Moment hierarchy for the mixed-spin (1, 1/2) Heisenberg model on the triangle-decorated hyperhoneycomb lattice, J = (1, 1, 1, 1)

Spins 1 (A and C sites) and 1/2 (B sites) sit on the infinite hyperhoneycomb lattice with an extra site joined to both ends of every bond. Its 3D cell has ten sites (A1 to A4, B1, B2, C1 to C4), and A4(0,0,1) is A4 shifted by (0,0,1) cells. Each cell's 18 bonds form four symmetry classes:
class 1, J₁ = 1: A1–A4(0,0,1), A2–A3 (original bonds, making dimers)
class 2, J₂ = 1: A1–B1, A2–B2, A3–B2, A4–B1(0,0,−1) (making three-site paths)
class 3, J₃ = 1: A1–A2, A1–A2(0,1,0), A3–A4, A3–A4(1,0,0) (original bonds, making chains)
class 4, J₄ = 1: A1–C1, A1–C2, A2–C1, A2–C2(0,−1,0), A3–C3(1,0,0), A3–C4, A4–C3, A4–C4 (making chains)
H = Σ J Sᵢ·Sⱼ counts each bond once, with ħ = 1. Bound the ground-state energy per site, e.

Bounds and proved ranges are rounded outwards (lower ends down, upper ends up), and a tiny safety margin can shift even round values. Gaps and percentages come from the printed numbers.

Let c₁, c₂, c₃, c₄ be the means of ⟨S·S⟩ over each class. Then e = 0.2 c₁ + 0.4 c₂ + 0.4 c₃ + 0.8 c₄. Adding angular momenta shows c₁ + 2c₂ ≥ −2 on a triangle (B1, A1, A4(0,0,1)) and c₃ + 2c₄ ≥ −3 on a triangle (A1, A2, C1). Multiplying by 0.2 and 0.4 and summing gives e ≥ −1.6000.

Any state bounds e from above. These repeat a unit along the given cell vectors, perhaps with commuting or disjoint gates on top, so that interval arithmetic can evaluate them on the infinite lattice.
optimized unit | repeated by | e ≤
ten unentangled spins | (1,0,0) (0,1,0) (0,0,1) | −0.825 + 10⁻⁶
ten spins with 18 commuting gates exp(−iθSᶻSᶻ), one a bond, in local axes | (1,0,0) (0,1,0) (0,0,1) | −1.0188
two 10-site clusters | (1,1,−2) (1,0,0) (0,1,0) | −1.0278
two 10-site clusters joined by four 3-site gates | (1,1,0) (1,0,−1) (1,−1,0) | −1.0782

The matrix ⟨P†Q⟩ over any list of operators is positive semidefinite in every state. A ground state averaged over symmetries keeps its energy, so entries can be equated under translations and 16 point operations, and many vanish or coincide by spin symmetries and time reversal. Optimizing over the remaining entries, or moments, is a semidefinite program, whose dual certificate is verified in interval arithmetic. Lists are centred on A1, B1 and C1, with 1 included, and reach is the sum of an operator's sites' distances from the centre, in bonds. For example, with A1, A4(0,0,1), B1 as sites 0 to 2, the matrix's real part, summed over components, includes
P \ Q | S₀ | S₁ | S₂ | iS₀×S₁ | iS₀×S₂
S₀ | 2 | c₁ | c₂ | −c₁ | −c₂
S₁ | c₁ | 2 | c₂ | c₁ | 0
S₂ | c₂ | c₂ | 3/4 | 0 | c₂
iS₀×S₁ | −c₁ | c₁ | 0 | 4 − c₁ − ⟨(S₀·S₁)²⟩ | 2c₂ − Re⟨(S₀·S₁)(S₀·S₂)⟩
iS₀×S₂ | −c₂ | 0 | c₂ | 2c₂ − Re⟨(S₀·S₁)(S₀·S₂)⟩ | 1 − (1/2)c₂

rung | operators added (how many at each centre) | moments | e ≥ | relative gap to −1.0782 | uncertified c₁, c₂, c₃, c₄ | seconds
1 | Sᵢ to reach 1 (7+3+3) | 11 | −1.6751 | 55% | −1.62, −0.38, −1.00, −1.00 | <0.1
2 | Sᵢ to reach 3 (43+27+27) | 120 | −1.6751 | 55% | −1.63, −0.37, −1.00, −1.00 | <0.1
3 | Sᵢ·Sⱼ on bonds to reach 4 (27+15+15) | 207 | −1.6751 | 55% | −1.63, −0.37, −1.00, −1.00 | <0.1
4 | Sᵢ×Sⱼ on bonds to reach 4 (27+15+15) | 355 | −1.2599 | 17% | −0.84, −0.39, −0.35, −0.99 | 0.2
5 | rank-2 SᵢSⱼ on bonds to reach 4 (27+15+15) | 355 | −1.2599 | 17% | −0.84, −0.39, −0.35, −0.99 | 0.2
6 | products of spins two steps apart to reach 2 (72+24+24) | 896 | −1.2239 | 14% | −0.81, −0.35, −0.37, −0.96 | 0.7
7 | three-spin products to reach 2 (60+4+4) | 1270 | −1.1931 | 11% | −0.88, −0.31, −0.38, −0.93 | 1
8 | Sᵢ×Sⱼ on bonds to reach 5 (51+31+31); products of spins two steps apart to reach 4 (216+120+120); three-spin products to reach 3 (108+36+36) | 4270 | −1.1800 | 9.4% | −0.84, −0.31, −0.34, −0.94 | 31
Rank 2 is the symmetric traceless part of the tensor product, and pairs two steps apart get all three products. Three-spin products live on connected triples, as Sᵢ(Sⱼ·Sₖ) and Sᵢ·(Sⱼ×Sₖ). The levels of a triangle require c₁ + 2c₂ ≥ −2, but rungs 1, 2 and 3 have −2.38, −2.37 and −2.37. Rung 4 has −1.62.

Starting from rung 7's −1.1931, each group of operators is either dropped or extended by one shell, and the extensions' gains were used to choose rung 8:
operators | e ≥ if dropped | next reach (how many) | moments | e ≥ if extended
Sᵢ | −1.2290 | 4 (91+59+59) | 2017 | −1.1930
Sᵢ·Sⱼ on bonds | −1.2038 | 5 (51+31+31) | 1512 | −1.1928
Sᵢ×Sⱼ on bonds | −1.2744 | 5 (51+31+31) | 1746 | −1.1897
rank-2 SᵢSⱼ on bonds | −1.1931 | 5 (51+31+31) | 1988 | −1.1931
products of spins two steps apart | −1.2074 | 3 (108+48+48) | 1626 | −1.1888
three-spin products | −1.2239 | 3 (108+36+36) | 1933 | −1.1884
Dropping Sᵢ×Sⱼ on bonds costs most, 0.0813 or 71% of that rung's gap. Of the extensions that were run, that of three-spin products gains most, 0.0047 or 4.1% of that rung's gap.

Rung 8 raises the −1.6000 worked out above to −1.1800, with a separate certificate that isn't printed. So −1.1800 ≤ e ≤ −1.0782, which is 0.2532 to 0.3550 below the unentangled state's −0.825. Minimizing and maximizing a mean under rung 7 and e ≤ −1.0782 bounds it too.
symmetry-averaged mean | rung 8, uncertified | best trial state | proved range
c₁ | −0.842 | −0.782 | −1.639 to 0.448
c₂ | −0.313 | −0.267 | −0.665 to 0.111
c₃ | −0.341 | −0.207 | not run
c₄ | −0.938 | −0.915 | −1.348 to −0.418
S·S on A1–B2 (2 steps) | 0.070 | not run | −0.576 to 0.488
S·S on A1–C1(0,1,0) (2 steps) | 0.234 | not run | −0.843 to 0.994
S·S on A1–B1(0,1,0) (3 steps) | 0.031 | not run | ≥ −0.925
S·S on A1–C3(1,0,1) (3 steps) | −0.077 | not run | not run
S·S on A1–A1(1,0,0) (4 steps) | 0.334 | not run | not run

At other values of J₃, rung 7 and a state with commuting gates, its repeating unit and angles chosen afresh for each row, give these bounds, beside the rung's uncertified means:
J₃ | e ≥ | e ≤ | relative gap | c₁ | c₂ | c₃ | c₄ | S·S on A1–B2
0.25 | −1.2753 | −1.1660 | 9.4% | −0.83 | −0.30 | 0.70 | −1.33 | −0.20
0.5 | −1.2130 | −1.0855 | 12% | −0.86 | −0.30 | 0.52 | −1.28 | −0.17
0.75 | −1.1794 | −1.0178 | 16% | −0.89 | −0.31 | 0.12 | −1.14 | −0.05
1.25 | −1.2491 | −1.0729 | 16% | −0.85 | −0.30 | −0.71 | −0.75 | 0.16
1.5 | −1.3306 | −1.1523 | 15% | −0.80 | −0.30 | −0.91 | −0.63 | 0.18
2 | −1.5355 | −1.3502 | 14% | −0.71 | −0.30 | −1.12 | −0.47 | 0.21